Ground-state bootstrap of an anharmonic well in a magnetic field

A spinless particle of unit mass and charge moves in ℝ², with ħ = 1, in a uniform field B = 3 across the plane. H = ½(p − A)² + V, with A = ½B(−y, x) and
  V = 0.25(x² + y²) − 0.25(x² + y²)² + 0.25(x² + y²)³ + 0.25(x³ − 3xy²) + 0.5x².
Bound the ground energy E₀ on both sides.

Bounds, including those on V and trial energies, are rounded outwards (lower ones down, upper ones up). Widths, growth factors and percentages come from the printed numbers, and keep two significant digits.

Expanded,
  H = 0.5p_x² + 0.5p_y² − 1.5xp_y + 1.5yp_x + 0.25x⁶ + 0.75x⁴y² + 0.75x²y⁴ + 0.25y⁶ − 0.25x⁴ − 0.5x²y² − 0.25y⁴ + 0.25x³ − 0.75xy² + 1.875x² + 1.375y².
Means are averaged over the symmetry y → −y with complex conjugation. The equations of motion are
  i[H, x] = p_x + 1.5y
  i[H, y] = p_y − 1.5x
  i[H, p_x] = 1.5p_y − 1.5x⁵ − 3x³y² − 1.5xy⁴ + x³ + xy² − 0.75x² + 0.75y² − 3.75x
  i[H, p_y] = −1.5p_x − 1.5x⁴y − 3x²y³ − 1.5y⁵ + x²y + y³ + 1.5xy − 2.75y
and stationarity gives
  O = y: ⟨p_y⟩ − 1.5⟨x⟩ = 0
  O = p_x: 1.5⟨p_y⟩ − 1.5⟨x⁵⟩ − 3⟨x³y²⟩ − 1.5⟨xy⁴⟩ + ⟨x³⟩ + ⟨xy²⟩ − 0.75⟨x²⟩ + 0.75⟨y²⟩ − 3.75⟨x⟩ = 0
  O = xy: ⟨xp_y⟩ + ⟨yp_x⟩ − 1.5⟨x²⟩ + 1.5⟨y²⟩ = 0
  O = xp_x: ⟨p_x²⟩ + 1.5⟨xp_y⟩ + 1.5⟨yp_x⟩ − 1.5⟨x⁶⟩ − 3⟨x⁴y²⟩ − 1.5⟨x²y⁴⟩ + ⟨x⁴⟩ + ⟨x²y²⟩ − 0.75⟨x³⟩ + 0.75⟨xy²⟩ − 3.75⟨x²⟩ = 0
  O = yp_y: ⟨p_y²⟩ − 1.5⟨xp_y⟩ − 1.5⟨yp_x⟩ − 1.5⟨x⁴y²⟩ − 3⟨x²y⁴⟩ − 1.5⟨y⁶⟩ + ⟨x²y²⟩ + ⟨y⁴⟩ + 1.5⟨xy²⟩ − 2.75⟨y²⟩ = 0
No operator lowers the ground energy, so ⟨O†[H, O]⟩ ≥ 0:
  O = x − iy: −⟨xp_y⟩ + ⟨yp_x⟩ + 1.5⟨x²⟩ + 1.5⟨y²⟩ + 1 ≥ 0
  O = p_x + ip_y: −1.5⟨p_x²⟩ − 1.5⟨p_y²⟩ + 1.5⟨x⁵p_y⟩ − 1.5⟨x⁴yp_x⟩ + 3⟨x³y²p_y⟩ − 3⟨x²y³p_x⟩ + 1.5⟨xy⁴p_y⟩ − 1.5⟨y⁵p_x⟩ − ⟨x³p_y⟩ + ⟨x²yp_x⟩ − ⟨xy²p_y⟩ + ⟨y³p_x⟩ + 0.75⟨x²p_y⟩ + 1.5⟨xyp_x⟩ − 0.75⟨y²p_y⟩ + 3.75⟨xp_y⟩ − 2.75⟨yp_x⟩ + 4.5⟨x⁴⟩ + 9⟨x²y²⟩ + 4.5⟨y⁴⟩ − 2⟨x²⟩ − 2⟨y²⟩ + 3.25 ≥ 0
  O = p_x − ip_y: 1.5⟨p_x²⟩ + 1.5⟨p_y²⟩ − 1.5⟨x⁵p_y⟩ + 1.5⟨x⁴yp_x⟩ − 3⟨x³y²p_y⟩ + 3⟨x²y³p_x⟩ − 1.5⟨xy⁴p_y⟩ + 1.5⟨y⁵p_x⟩ + ⟨x³p_y⟩ − ⟨x²yp_x⟩ + ⟨xy²p_y⟩ − ⟨y³p_x⟩ − 0.75⟨x²p_y⟩ − 1.5⟨xyp_x⟩ + 0.75⟨y²p_y⟩ − 3.75⟨xp_y⟩ + 2.75⟨yp_x⟩ + 4.5⟨x⁴⟩ + 9⟨x²y²⟩ + 4.5⟨y⁴⟩ − 2⟨x²⟩ − 2⟨y²⟩ + 3.25 ≥ 0
  O = p_x − ix: −⟨p_x²⟩ + 1.5⟨xp_y⟩ − 1.5⟨yp_x⟩ − 1.5⟨x⁶⟩ − 3⟨x⁴y²⟩ − 1.5⟨x²y⁴⟩ + 4.75⟨x⁴⟩ + 5.5⟨x²y²⟩ + 0.75⟨y⁴⟩ − 0.75⟨x³⟩ + 0.75⟨xy²⟩ − 5.25⟨x²⟩ − 0.5⟨y²⟩ + 0.75⟨x⟩ + 2.375 ≥ 0
  O = p_y − iy: −⟨p_y²⟩ + 1.5⟨xp_y⟩ − 1.5⟨yp_x⟩ − 1.5⟨x⁴y²⟩ − 3⟨x²y⁴⟩ − 1.5⟨y⁶⟩ + 0.75⟨x⁴⟩ + 5.5⟨x²y²⟩ + 4.75⟨y⁴⟩ + 1.5⟨xy²⟩ − 0.5⟨x²⟩ − 4.25⟨y²⟩ − 0.75⟨x⟩ + 1.875 ≥ 0
Products of x and p are Weyl-ordered.

The lowest Landau level and V ≥ −0.001, which a sum of squares proves, give E₀ ≥ 1.499.

By themselves, squares O†O with O above weight 3 add nothing, since their leading terms can't cancel. They count in the rows that impose both ⟨O†O⟩ ≥ 0 and ⟨O†[H, O]⟩ ≥ 0. The weights are 1 for x and y and 3 for each momentum. The table has the least and greatest ⟨H⟩ that the constraints allow, for all O up to a weight, from exactly checked semidefinite duals. The width between them is relative to E₀ − min V ≈ 1.85.

constraints | free moments | lower | upper | width | seconds
squares only | 27 | 1.790 | none | — | 0.02
both, weight 3 | 27 | 1.790 | 2.15 | 0.19 | 0.06
both, weight 4 | 48 | 1.8397 | 1.900 | 0.033 | 0.2
both, weight 5 | 76 | 1.84841 | 1.8504 | 0.0011 | 0.9
both, weight 6 | 106 | 1.8486729 | 1.848699 | 1.4×10⁻⁵ | 3
both, weight 7 | 148 | 1.84868143 | 1.84868152 | 4.9×10⁻⁸ | 13

A trial state with 46 oscillator states a mode gives E₀ ≤ 1.84868145. With constraints left out at weight 5, each bound's distance from the opposite end of the best interval, [1.84868143, 1.84868145], grows by the factor in brackets:

restriction | lower | upper
momenta appear in no product | 1.832 (×61) | 2.11 (×150)
no O above weight 3 mixes variables | 1.836 (×47) | 1.897 (×28)
⟨O†[H, O]⟩ ≥ 0 only to weight 4, stationarity kept | 1.84836 (×1.2) | 1.863 (×8.3)
⟨O†O⟩ only to weight 4 | 1.8412 (×28) | 1.892 (×25)

With ⟨H⟩ at most the trial state's energy, the constraints bound other means, beside uncertified values.

mean of | certified at weight 5 | an optimum with squares only
L = xp_y − yp_x | [0.0152, 0.0174] | 0.045
x² + y² | [0.5025, 0.5044] | 0.54
x | [0.0131, 0.0148] | 0.025
x² − y² | [−0.0581, −0.0556] | −0.072
(x² + y²)² | [0.4801, 0.4830] | 0.58

The trial states (x + iy)ᵐ exp(−(x² + y²)/4v) have energies
  m = 0: 0.25/v + 3.25v − 2v² + 12v³ ≤ 1.873 at v = 0.24
  m = 1: 0.5/v − 1.5 + 6.5v − 6v² + 48v³ ≤ 2.424 at v = 0.22
At B = 0, weight 5 and a trial state put the ground energy in [1.2198, 1.2211], so the diamagnetic shift is in [0.62758, 0.62889]. Keeping the zero-field state adds B²⟨x² + y²⟩/8 ≈ 0.7266, which is 16% above the shift's upper bound. In other fields, at weight 5:

B | E₀ | ⟨xp_y − yp_x⟩
1.5 | [1.3931, 1.3968] | [0.0062, 0.0098]
4.5 | [2.46270, 2.46360] | [0.0278, 0.0322]
6 | [3.14782, 3.14836] | [0.0464, 0.0516]